H₅⁴⁺ as a centred tetrahedron: a two-sided bound from Temple's inequality, with the next level bounded by Sturmians

An electron moves around these fixed nuclei, with positions (x, y, z) in bohr:
  1: charge 1 at (0, 0, 0)
  2: charge 1 at (0.572, 0, 0.404)
  3: charge 1 at (0, 0.572, −0.404)
  4: charge 1 at (0, −0.572, −0.404)
  5: charge 1 at (−0.572, 0, 0.404)
E is the ground-state energy. In atomic units, without the constant repulsion between the nuclei, H = −∇²/2 + V, where V is the sum over the nuclei of −(charge)/(distance from the nucleus). Write Δ for ∇².
A variational calculation with many Gaussians gives E ≈ −5.069 (computed). It guides the search, but the proof does not rely on it. The task is to bound E from both sides, without a basis set. Proved bounds are rounded outwards at each step, and the window comes from the printed bounds.

Let E₁ be the next level among states that are even in x and y, as the lowest one is. On these states (H − E)(H − E₁) ≥ 0, as no level lies between. For a trial state with mean ⟨H⟩ < E₁ and variance σ² = ⟨H²⟩ − ⟨H⟩², that gives
  ⟨H⟩ − σ²/(E₁ − ⟨H⟩) ≤ E ≤ ⟨H⟩ (Temple's inequality).
E₁ may be replaced by a proved lower bound that is still above ⟨H⟩, but not by a variational estimate, which is too high. So first bound E₁ from below.

Let T = (k² − ∇²)/2. By the Birman–Schwinger principle, H has as many levels below −k²/2 as −kT⁻¹V has eigenvalues above k. For one nucleus of charge Z, that operator's eigenvalues are Z/n, and its eigenfunctions are the Sturmians of shell n, which are hydrogen-like orbitals that all have the exponent k. Keep the shells n ≤ N on each nucleus, and raise its other eigenvalues to Z/(N + 1). In the inner product ⟨f|T|g⟩, that gives
  −kT⁻¹V ≤ C + F,
where the number C is the sum of Z/(N + 1) over the nuclei, and F is the sum of Z(1/n − 1/(N + 1)) times the projection on each shell that is kept. F has finite rank, so its eigenvalues are those of a small matrix of the Sturmians' overlaps. These are polynomials times exponentials, such as (1 + kR) exp(−kR) for two 1s Sturmians a distance R apart. If C plus F's second largest eigenvalue on these states is at most k, then E₁ ≥ −k²/2. Each step tries one more shell on each group of nuclei, up to N = 3, and keeps the best if it gains enough. Here are the smallest such k, rounded up, as shells are added, where N is listed for the groups of nuclei {1} and {2, 3, 4, 5}:
  N | size of the matrix | C | k | F's two largest eigenvalues | −k²/2, rounded down
  1, 1 | 3 | 2.500 | 2.93 | 1.023, 0.424 | −4.3
  2, 1 | 5 | 2.333 | 2.85 | 1.201, 0.512 | −4.1
  1, 2 | 9 | 1.833 | 2.47 | 1.723, 0.636 | −3.1 (kept)
  2, 2 | 11 | 1.667 | 2.44 | 1.901, 0.763 | −3.0
  1, 3 | 21 | 1.500 | 2.4 | 2.078, 0.891 | −2.9 (kept)
One more step, not shown, raises the bound by less than 5% of its distance from the computed E, so it is not kept. At k = 2.4, the condition was verified in interval arithmetic, which proves E₁ ≥ −2.9.

Terms that are alike share a coefficient, and are written as sums:
  Σ is over all the nuclei
  Σ_B is over nuclei 2, 3, 4 and 5
  Σ_K is over the pairs (1, 2), (1, 3), (1, 4) and (1, 5), 0.70 apart
Inside a sum, a is the electron's distance from the first nucleus and b from the second. So |∇a| = 1 and Δa = 2/a, and c = ∇a·∇b is the cosine of the angle between the directions to the two nuclei. Also r² = x² + y² + z².

Now take ψ = P, with P a combination of Slater-like functions, so that Hψ = VP − ΔP/2. The variance is the mean square of Hψ/ψ − ⟨H⟩, the deviation of the local energy. The tables of regions show where that is large, but do not steer the search. Each round scans a fixed list of functions, with exponents and constants sized from the variational calculation, skipping any that are nearly combinations of those in use. Of the candidates that do not raise ⟨H⟩ too far, it keeps the one that gives the least σ². The others shown are sampled afterwards, favouring a low σ² or ⟨H⟩ but leaving out near-ties with the one kept. These rounds are only computed, and the last state is then treated rigorously.

Using the computed E, draw an exponent at random near 0.9√(−2E), and round it. Start with equal orbitals on all the nuclei, P = Σ(exp(−2.8a)).
Then ⟨H⟩ ≈ −4.86 and σ² ≈ 6.4. Temple's correction is about 6.4/2.0 ≈ 3.2.

Round 1. The variance comes from these regions:
  region | probability | share of σ² | mean deviation there
  within 0.3 of nucleus 1 | 7% | 8% | −0.2
  within 0.3 of nucleus 2, 3, 4 or 5 | 16% | 79% | 3
  in between | 72% | 13% | −0.6
  over 1 from every nucleus | 5% | under 0.5% | −0.15
Some of the candidates have these Laplacians:
  f = exp(−2.8√(0.5 + r²)), Δf = (7.84r²/(0.5 + r²) + 2.8r²/((0.5 + r²)√(0.5 + r²)) − 8.4/√(0.5 + r²)) exp(−2.8√(0.5 + r²)).
  f = Σ_K(ab exp(−1.4a − 1.4b)), Δf = Σ_K((2a/b + 2b/a − 2.8a(2 + c) − 2.8b(2 + c) + 2c + 3.92ab(1 + c)) exp(−1.4a − 1.4b)).
  f = Σ_B(exp(−4a)), Δf = Σ_B((16 − 8/a) exp(−4a)).
  f = Σ_B(exp(−2.8a)/(0.5 + a)), Δf = Σ_B((−5.6/(a(0.5 + a)) + 7.84/(0.5 + a) − 2/(a(0.5 + a)²) + 5.6/(0.5 + a)² + 2/(0.5 + a)³) exp(−2.8a)).
  f = Σ_K((b² − a²) exp(−10b)), Δf = Σ_K((20a²/b − 60b − 100a² + 40ac + 100b²) exp(−10b)).
  f = exp(−4√(1 + r²)), Δf = (16r²/(1 + r²) + 4r²/((1 + r²)√(1 + r²)) − 12/√(1 + r²)) exp(−4√(1 + r²)).
  f = exp(−2.8√(1 + r²)), Δf = (7.84r²/(1 + r²) + 2.8r²/((1 + r²)√(1 + r²)) − 8.4/√(1 + r²)) exp(−2.8√(1 + r²)).
With the coefficients that minimize σ² for each of the 58 candidates, the results include:
  function | its coefficient | ⟨H⟩ | σ²
  exp(−2.8√(0.5 + r²)) | 17 | −5.060 | 0.177
  Σ_K(ab exp(−1.4a − 1.4b)) | 1.6 | −4.636 | 1.73
  Σ_B(exp(−4a)) | −0.54 | −5.001 | 1.61
  Σ_B(exp(−2.8a)/(0.5 + a)) | −0.24 | −4.988 | 1.80
  Σ_K((b² − a²) exp(−10b)) | 0.48 | −4.918 | 2.74
  exp(−4√(1 + r²)) | 130 | −5.060 | 0.235
  exp(−2.8√(1 + r²)) | 33 | −5.013 | 0.346
Keep exp(−2.8√(0.5 + r²)). Rounded, P = Σ(exp(−2.8a)) + 17 exp(−2.8√(0.5 + r²)).
Then ⟨H⟩ ≈ −5.060 and σ² ≈ 0.18. Temple's correction is about 0.18/2.2 ≈ 0.082.

Round 2. The variance comes from these regions:
  region | probability | share of σ² | mean deviation there
  within 0.3 of nucleus 1 | 8% | 55% | −0.5
  within 0.3 of nucleus 2, 3, 4 or 5 | 11% | 31% | −0.1
  in between | 76% | 11% | 0.05
  over 1 from every nucleus | 5% | 3% | 0.29
Some of the candidates have these Laplacians:
  f = Σ_K((b − a) exp(−2.8b)), Δf = Σ_K((−2/a + 2/b − 11.2 + 5.6a/b − 7.84a + 7.84b + 5.6c) exp(−2.8b)).
  f = Σ_K(b exp(−2.8a)), Δf = Σ_K((2/b − 5.6b/a + 7.84b − 5.6c) exp(−2.8a)).
  f = Σ_K(exp(−1.4a − 1.4b)/(a + b)), Δf = Σ_K((−2.8/(a(a + b)) − 2.8/(b(a + b)) + 3.92(1 + c)/(a + b) − 2/(a(a + b)²) − 2/(b(a + b)²) + 5.6(1 + c)/(a + b)² + 4(1 + c)/(a + b)³) exp(−1.4a − 1.4b)).
  f = Σ_K((a + b) exp(−1.4a − 1.4b)), Δf = Σ_K((2/a − 2.8(a + b)/a + 2/b − 2.8(a + b)/b − 5.6(1 + c) + 3.92(1 + c)(a + b)) exp(−1.4a − 1.4b)).
With the coefficients that minimize σ² for each of the 57 candidates, the results include:
  function | its coefficient | ⟨H⟩ | σ²
  Σ_K((b − a) exp(−2.8b)) | 0.43 | −5.0669 | 0.0101
  Σ_K(b exp(−2.8a)) | 0.24 | −5.0613 | 0.0770
  Σ_K(exp(−1.4a − 1.4b)/(a + b)) | 0.51 | −5.0660 | 0.0498
  Σ_K((a + b) exp(−1.4a − 1.4b)) | −0.22 | −5.0654 | 0.168
Keep Σ_K((b − a) exp(−2.8b)). Rounded, P = Σ(exp(−2.8a)) + 8.4 exp(−2.8√(0.5 + r²)) + 0.43 Σ_K((b − a) exp(−2.8b)).
Then ⟨H⟩ ≈ −5.0668 and σ² ≈ 0.010. Temple's correction is about 0.010/2.2 ≈ 0.0045.

Round 3. The variance comes from these regions:
  region | probability | share of σ² | mean deviation there
  within 0.3 of nucleus 1 | 9% | 9% | 0.02
  within 0.3 of nucleus 2, 3, 4 or 5 | 11% | 18% | −0.11
  in between | 75% | 42% | within ±0.005
  over 1 from every nucleus | 5% | 31% | 0.24
Some of the candidates have these Laplacians:
  f = Σ_K(b² exp(−2.8a)), Δf = Σ_K((6 − 5.6b²/a + 7.84b² − 11.2bc) exp(−2.8a)).
  f = Σ_B(a² exp(−2.8a)), Δf = Σ_B((6 − 16.8a + 7.84a²) exp(−2.8a)).
  f = Σ_K(a² exp(−2.8b)), Δf = Σ_K((6 − 5.6a²/b + 7.84a² − 11.2ac) exp(−2.8b)).
  f = Σ_K(exp(−1.4a − 1.4b)), Δf = Σ_K((−2.8/a − 2.8/b + 3.92(1 + c)) exp(−1.4a − 1.4b)).
With the coefficients that minimize σ² for each of the 56 candidates, the results include:
  function | its coefficient | ⟨H⟩ | σ²
  Σ_K(b² exp(−2.8a)) | −0.079 | −5.06854 | 0.00279
  Σ_B(a² exp(−2.8a)) | −0.12 | −5.06862 | 0.00346
  exp(−2.8√(1 + r²)) | −2.1 | −5.06754 | 0.00896
  Σ_K((a + b) exp(−1.4a − 1.4b)) | −0.083 | −5.06804 | 0.00726
  Σ_K(a² exp(−2.8b)) | −0.073 | −5.06852 | 0.00381
  Σ_K(exp(−1.4a − 1.4b)) | −0.10 | −5.06673 | 0.00986
Keep Σ_K(b² exp(−2.8a)). Rounded, P = Σ(exp(−2.8a)) + 7.3 exp(−2.8√(0.5 + r²)) + 0.49 Σ_K((b − a) exp(−2.8b)) − 0.08 Σ_K(b² exp(−2.8a)).
Then ⟨H⟩ ≈ −5.0685 and σ² ≈ 0.0028. Temple's correction is about 0.0028/2.2 ≈ 0.0013.
One more round finds a smaller σ², but it is below the search's preset floor on σ², so that state is not kept, and the search stops.

For the last state kept, integration with interval arithmetic on boxes, with separate bounds at the nuclei and far away, gives −5.06865 ≤ ⟨H⟩ ≤ −5.06843 and σ² ≤ 0.00281. Temple's correction is at most 0.00281/2.16 ≤ 0.00131, which proves −5.06996 ≤ E ≤ −5.06843, a window of 0.0015.